Moment hierarchy for the spin-3/2 Heisenberg model on the Kekulé honeycomb lattice, J = (0.8, 1)

Spins 3/2 sit on the infinite Kekulé honeycomb lattice. Its 2D cell has six sites (A1 to A6), and A6(0,−1) is A6 shifted by (0,−1) cells. Each cell's nine bonds form two symmetry classes:
class 1, J₁ = 0.8: A1–A2, A1–A4, A2–A3, A3–A6, A4–A5, A5–A6 (making hexagons)
class 2, J₂ = 1: A1–A6(0,−1), A2–A5(1,−1), A3–A4(1,0) (making dimers)
H = Σ J Sᵢ·Sⱼ counts each bond once, with ħ = 1. Bound the ground-state energy per site, e.

Bounds and proved ranges are rounded outwards (lower ends down, upper ends up), and a tiny safety margin can shift even round values. Gaps and percentages come from the printed numbers.

Let c₁, c₂ be the means of ⟨S·S⟩ over each class. Then e = 0.8 c₁ + 0.5 c₂. Squares give a first bound. Their four-spin terms cancel by S×S = iS, and an unbonded pair is given its extreme S·S.
Let S be A1's spin, and L₁ the sum over A2, A4 and L₂ the spin of A6(0,−1). For U = −4.7 S − 1.2 L₁ − 1.5 L₂ + iS×(0.8 L₁ + L₂) and V = 7.1 + S·(0.8 L₁ + L₂),
  0 ≤ U†·U + V² = 133.2475 + 27.6 S·L₁ + 33.7 S·L₂ + 3.84 L₁² + 9.6 L₁·L₂ + 6L₂².
On average S·L₁ = 2c₁, S·L₂ = c₂, L₁² ≤ 12, L₁·L₂ ≤ 4.5 and L₂² = 3.75, so 55.2 c₁ + 33.7 c₂ ≥ −245.0275.
Multiplying by 1/69 gives e ≥ −3.55113 + R, with the remainder R = 0.0116 c₂ (rounded away from zero). Since c₂ ≥ −15/4, R ≥ −0.0435. So e ≥ −3.5947.

Any state bounds e from above. These repeat a unit along the given cell vectors, perhaps with commuting or disjoint gates on top, so that interval arithmetic can evaluate them on the infinite lattice.
optimized unit | repeated by | e ≤
six unentangled spins | (1,0) (0,1) | −2.925 + 10⁻⁶
six spins with 9 commuting gates exp(−iθSᶻSᶻ), one a bond, in local axes | (1,0) (0,1) | −3.2722
one 6-site cluster | (1,0) (0,1) | −3.2115
one 6-site cluster joined by three 2-site gates | (1,0) (0,1) | −3.3356

The matrix ⟨P†Q⟩ over any list of operators is positive semidefinite in every state. A ground state averaged over symmetries keeps its energy, so entries can be equated under translations and 12 point operations, and many vanish or coincide by spin symmetries and time reversal. Optimizing over the remaining entries, or moments, is a semidefinite program, whose dual certificate is verified in interval arithmetic. The list is centred on A1, with 1 included, and reach is the sum of an operator's sites' distances from the centre, in bonds. For example, with A1, A2, A6(0,−1) as sites 0 to 2, the matrix's real part, summed over components, includes
P \ Q | S₀ | S₁ | S₂ | iS₀×S₁ | iS₀×S₂
S₀ | 15/4 | c₁ | c₂ | −c₁ | −c₂
S₁ | c₁ | 15/4 | ⟨S₁·S₂⟩ | c₁ | 0
S₂ | c₂ | ⟨S₁·S₂⟩ | 15/4 | 0 | c₂
iS₀×S₁ | −c₁ | c₁ | 0 | 225/16 − c₁ − ⟨(S₀·S₁)²⟩ | (15/4)⟨S₁·S₂⟩ − Re⟨(S₀·S₁)(S₀·S₂)⟩
iS₀×S₂ | −c₂ | 0 | c₂ | (15/4)⟨S₁·S₂⟩ − Re⟨(S₀·S₁)(S₀·S₂)⟩ | 225/16 − c₂ − ⟨(S₀·S₂)²⟩

rung | operators added (how many) | moments | e ≥ | relative gap to −3.3356 | uncertified c₁, c₂ | seconds
1 | Sᵢ to reach 1 (4) | 4 | −4.8751 | 46% | −3.75, −3.75 | <0.1
2 | Sᵢ to reach 7 (85) | 103 | −4.8751 | 46% | −3.75, −3.75 | <0.1
3 | Sᵢ·Sⱼ on bonds to reach 9 (57) | 199 | −4.8751 | 46% | −3.75, −3.75 | 0.1
4 | Sᵢ×Sⱼ on bonds to reach 7 (36) | 315 | −3.4278 | 2.8% | −2.56, −2.75 | 0.2
5 | rank-2 SᵢSⱼ on bonds to reach 7 (36) | 315 | −3.4278 | 2.8% | −2.56, −2.75 | 0.2
6 | products of spins two steps apart to reach 4 (81) | 869 | −3.4051 | 2.1% | −2.55, −2.73 | 0.8
7 | three-spin products to reach 3 (36) | 1341 | −3.3867 | 1.5% | −2.53, −2.72 | 2
8 | Sᵢ to reach 8 (109); Sᵢ·Sⱼ on bonds to reach 15 (144); Sᵢ×Sⱼ on bonds to reach 13 (111); rank-2 SᵢSⱼ on bonds to reach 15 (144); products of spins two steps apart to reach 10 (405); three-spin products to reach 10 (216) | 6538 | −3.3772 | 1.2% | −2.52, −2.72 | 150
Rank 2 is the symmetric traceless part of the tensor product, and pairs two steps apart get all three products. Three-spin products live on connected triples, as Sᵢ(Sⱼ·Sₖ) and Sᵢ·(Sⱼ×Sₖ). The levels of a two-arm star require 2c₁ ≥ −6, but rungs 1, 2 and 3 have −7.50, −7.50 and −7.50. Rung 4 has −5.12.

Starting from rung 7's −3.3867, each group of operators is either dropped or extended by one shell, and the extensions' gains were used to choose rung 8:
operators | e ≥ if dropped | next reach (how many) | moments | e ≥ if extended
Sᵢ | −3.4439 | 8 (109) | 1492 | −3.3849
Sᵢ·Sⱼ on bonds | −3.3953 | 11 (81) | 1434 | −3.3867
Sᵢ×Sⱼ on bonds | −3.4283 | 9 (57) | 1496 | −3.3842
rank-2 SᵢSⱼ on bonds | −3.3867 | 9 (57) | 1496 | −3.3867
products of spins two steps apart | −3.3978 | 6 (162) | 1725 | −3.3847
three-spin products | −3.4051 | 5 (48) | 1499 | −3.3860
Dropping Sᵢ costs most, 0.0572 or 112% of that rung's gap. Of the extensions that were run, that of Sᵢ×Sⱼ on bonds gains most, 0.0025 or 4.9% of that rung's gap.

Rung 8 raises the −3.5947 worked out above to −3.3772, with a separate certificate that isn't printed. So −3.3772 ≤ e ≤ −3.3356, which is 0.4106 to 0.4522 below the unentangled state's −2.925. Quantum Monte Carlo on 864 sites at temperature 1/20 gives an uncertified −3.3551 ± 0.0008, 53% of the way from the lower bound to the upper. Minimizing and maximizing a mean under rung 7 and e ≤ −3.3356 bounds it too.
symmetry-averaged mean | rung 8, uncertified | best trial state | proved range
c₁ | −2.523 | −2.493 | −2.703 to −2.280
c₂ | −2.718 | −2.683 | −3.023 to −2.347
S·S on A1–A3 (2 steps) | 1.942 | not run | 1.543 to 2.173
S·S on A1–A3(−1,0) (2 steps) | 1.991 | not run | 1.717 to 2.165
S·S on A1–A6 (3 steps) | −1.888 | not run | −2.394 to −1.246
S·S on A1–A2(−1,0) (3 steps) | −1.937 | not run | −2.291 to −1.493
S·S on A1–A1(1,0) (4 steps) | 1.806 | not run | not run

At other values of J₁, rung 7 and a state with commuting gates, its repeating unit and angles chosen afresh for each row, give these bounds, beside the rung's uncertified means:
J₁ | e ≥ | e ≤ | relative gap | c₁ | c₂ | S·S on A1–A3
0.2 | −2.0303 | −1.9060 | 6.5% | −1.62 | −3.41 | 1.17
0.4 | −2.4255 | −2.3266 | 4.3% | −2.21 | −3.09 | 1.70
0.6 | −2.8906 | −2.7880 | 3.7% | −2.42 | −2.88 | 1.87
1 | −3.9003 | −3.7700 | 3.5% | −2.60 | −2.60 | 1.99
1.2 | −4.4254 | −4.2763 | 3.5% | −2.65 | −2.50 | 2.02
1.6 | −5.4976 | −5.3043 | 3.6% | −2.71 | −2.33 | 2.04